Second-order bounds on the dipole moment μ_z of fluoroacetylene

Fluoroacetylene, HCCF, is linear, in the order H–C–C′–F along z. It has C–H = 1.07 Å, C–C′ = 1.20 Å and C′–F = 1.28 Å. Ĥ is the Coulomb Hamiltonian of 16 electrons (6 more are frozen) in 11 orbitals: 4σ² 5σ² 6σ² 1π⁴ 7σ² 2π⁴ of Hartree–Fock (RHF) in cc-pVDZ, and the lowest 3 of the 5 virtual combinations closest to the STO-3G space. Its rounded integrals define a finite-basis problem, not the continuum one. Energies are in Eh, with totals counted from E(RHF) = −175.656 Eh. The Fock levels are 4σ −1.706 (83% on F), 5σ −1.050 (46% on C′), 6σ −0.857 (70% on F), 1π −0.755 (88% on F), 7σ −0.717 (54% on C), 2π −0.414 (52% on C), 3π 0.339 (49% on C′) and 8σ 0.393 (48% on C′). Percentages are uncertified weights of orbitals on atoms and, below, of vectors in excitations i → a of the RHF determinant (only the largest are listed).

ψ is the lowest of 2377 ¹A₁ states (in C₂v), and A is the dipole moment μ_z, Σqz over all charges q, about the centre of nuclear charge (in D). Operators are projected on these states. Enclose ⟨A⟩ in ψ with a width quadratic in the error of the trial states φ: configuration interaction truncated by excitation rank. A sharp floor under the second level may be used. Bounds are rounded outwards. Widths are taken from the printed bounds; other table entries, intermediate steps and diagnostics use unrounded values.

As exceptions, shares of the width and ratios quoted in the text come from the printed numbers. The bound s on the sine of φ's angle to ψ is rounded up.

The one-electron matrix of A has the rounded eigenvalues −7.02, −5.64 (×2), −3.84, 0.49 (×2), 0.67, 4.11, 6.26 (×2), 9.78, and the frozen electrons add 1.92. Filling the unrounded ones from either end with 8 pairs gives A₋ = −30.9 ≤ A ≤ A₊ = 50.4. The second ¹A₁ level (97% 2π → 3π), rounded down, is β = 0.292. A verified Cholesky factorization of Ĥ − β plus a rank-one term proves that only ψ lies below it (this step needs the whole matrix, and is not timed below). Let E and a be the means in φ, r = (Ĥ − E)φ, σ = ‖r‖ and f = (A − a)φ. By Temple and Eckart, the sine of φ's angle to ψ is at most s = σ/√(σ² + (β − E)²).

For x ⊥ φ, subtracting [Ĥ, |x⟩⟨φ| − |φ⟩⟨x|] from A leaves ⟨A⟩ unchanged since ψ is an eigenstate (the hypervirial theorem). In φ, the mean becomes a′ = a − 2⟨r, x⟩ and the spread ρ = ‖f − Kx‖, where K is Ĥ − E projected off φ. Splitting ψ along and across φ then puts ⟨A⟩ between a′ ∓ 2sρ + s²(A∓ − a′ ∓ 2σ‖x‖), and solving Kx ≈ f removes the term linear in s.

CISDTQ has E = −0.1024 and σ = 0.02072, so s = 0.02072/√(0.02072² + 0.3944²) ≈ 0.0525. It has a = −0.787, ‖f‖ = 5.998 and ⟨r, f⟩ = −0.00110. On f, K has mean 0.79047 and root mean square 0.81528, so the best multiple is x = (0.79047/0.81528²) f = 1.19 f, with ρ = 5.998×√(1 − (0.79047/0.81528)²) ≈ 1.47. With x minimizing ρ among m vectors f, Kf, …:
m | ms | ρ | ‖x‖ | a′ | 2sρ | lower | upper
0 | – | 6.00 | 0 | −0.787 | 0.629 | −1.5 | 0.0
1 | 39 | 1.47 | 7.13 | −0.784 | 0.154 | −1.03 | −0.48
2 | 74 | 0.899 | 7.57 | −0.783 | 0.0943 | −0.97 | −0.54
4 | 130 | 0.421 | 7.86 | −0.783 | 0.0441 | −0.92 | −0.59
8 | 200 | 0.0745 | 8.00 | −0.783 | 0.00781 | −0.88 | −0.63
16 | 300 | 0.00221 | 8.01 | −0.783 | 0.000232 | −0.87 | −0.64
32 | 480 | 7.08×10⁻⁷ | 8.01 | −0.783 | 7.43×10⁻⁸ | −0.87 | −0.64

At m = 8 the bounds are −0.783 − 0.00781 − 0.00275×(30.12 + 0.33) and −0.783 + 0.00781 + 0.00275×(51.18 + 0.33). The two terms in ρ are then 6.2% of the width, against 84% at m = 0. The last x is 62% 2π → 3π, 16% 7σ → 8σ and 6.1% 2π³ → 3π³, and its largest contributions to a′ − a are 0.0021 (5σ 2π⁴ → 3π⁴ 8σ), 0.00099 (7σ 2π⁴ → 3π⁴ 8σ) and 0.00069 (5σ² 2π³ → 3π³ 8σ²).

Diagonalization gives −0.783, from which these errors are counted. Each row uses the first m within 15% of its best width, and the last column divides its width by 0.0995, the distance from RHF's −0.8828 to the uncertified true −0.7833 (A₋ or A₊ marks a bound no better than that):
φ | dimension | σ | s | error of a | of the last a′ | width at m = 0 | m used | lower | upper | relative width
RHF | 1 | 0.403 | 0.810 | −0.099 | −0.011 | 76 | 1 | A₋ | 43 | 740
CISD | 97 | 0.130 | 0.317 | −0.042 | −0.0017 | 17 | 4 | −4.5 | 5.0 | 95
CISDT | 449 | 0.109 | 0.271 | 0.016 | −0.00013 | 14 | 4 | −3.4 | 3.4 | 68
CISDTQ | 1281 | 0.0207 | 0.0525 | −0.0034 | −9.1×10⁻⁵ | 1.5 | 8 | −0.88 | −0.63 | 2.5
CISDTQ5 | 2049 | 0.0116 | 0.0295 | 0.00016 | −1.7×10⁻⁵ | 0.79 | 8 | −0.813 | −0.735 | 0.78

From CISD to CISDTQ5, s falls 11-fold, the plain width 22-fold and the corrected one 120-fold. The RHF value, −0.8828, is first excluded by CISDTQ, and CISDTQ5 proves that correlation in this space raises ⟨A⟩ by 0.069 to 0.148 D. ⟨A⟩ is negative, as CISDTQ is the first to prove, so that the F end is the negative one. Of the uncertified shift, 0.0995, changes of occupation (chiefly 5σ −0.011, 1π −0.009, 2π −0.113, 3π +0.121 and 8σ +0.024) supply 0.0728. The other 0.0267 is off-diagonal, A_pq times the density matrix, with its largest terms from 1π–2π (4×1.88×(−0.00818) ≈ −0.062), 1π–3π (4×0.544×0.0187 ≈ 0.041) and 2π–3π (4×3.09×0.00206 ≈ 0.025).

Changing C′–F from 1.28 Å, with new orbitals, CISDTQ5 gives:
C′–F | RHF | range | s | m | ρ | a′ | lower | upper
1.10 Å | 0.462 | [−22.9, 54.4] | 0.024 | 16 | 0.0019 | 0.488 | 0.474 | 0.519
1.50 Å | −1.954 | [−36.8, 50.7] | 0.046 | 8 | 0.026 | −1.69 | −1.77 | −1.57
1.70 Å | −2.579 | [−39.1, 54.2] | 0.061 | 8 | 0.062 | −2.04 | −2.19 | −1.82
2.00 Å | −3.224 | [−42, 61] | 0.15 | 4 | 0.33 | −2.0 | −3.0 | −0.5

So ⟨A⟩ falls at each step up to 1.70 Å, and it has opposite signs at 1.10 Å and 1.28 Å.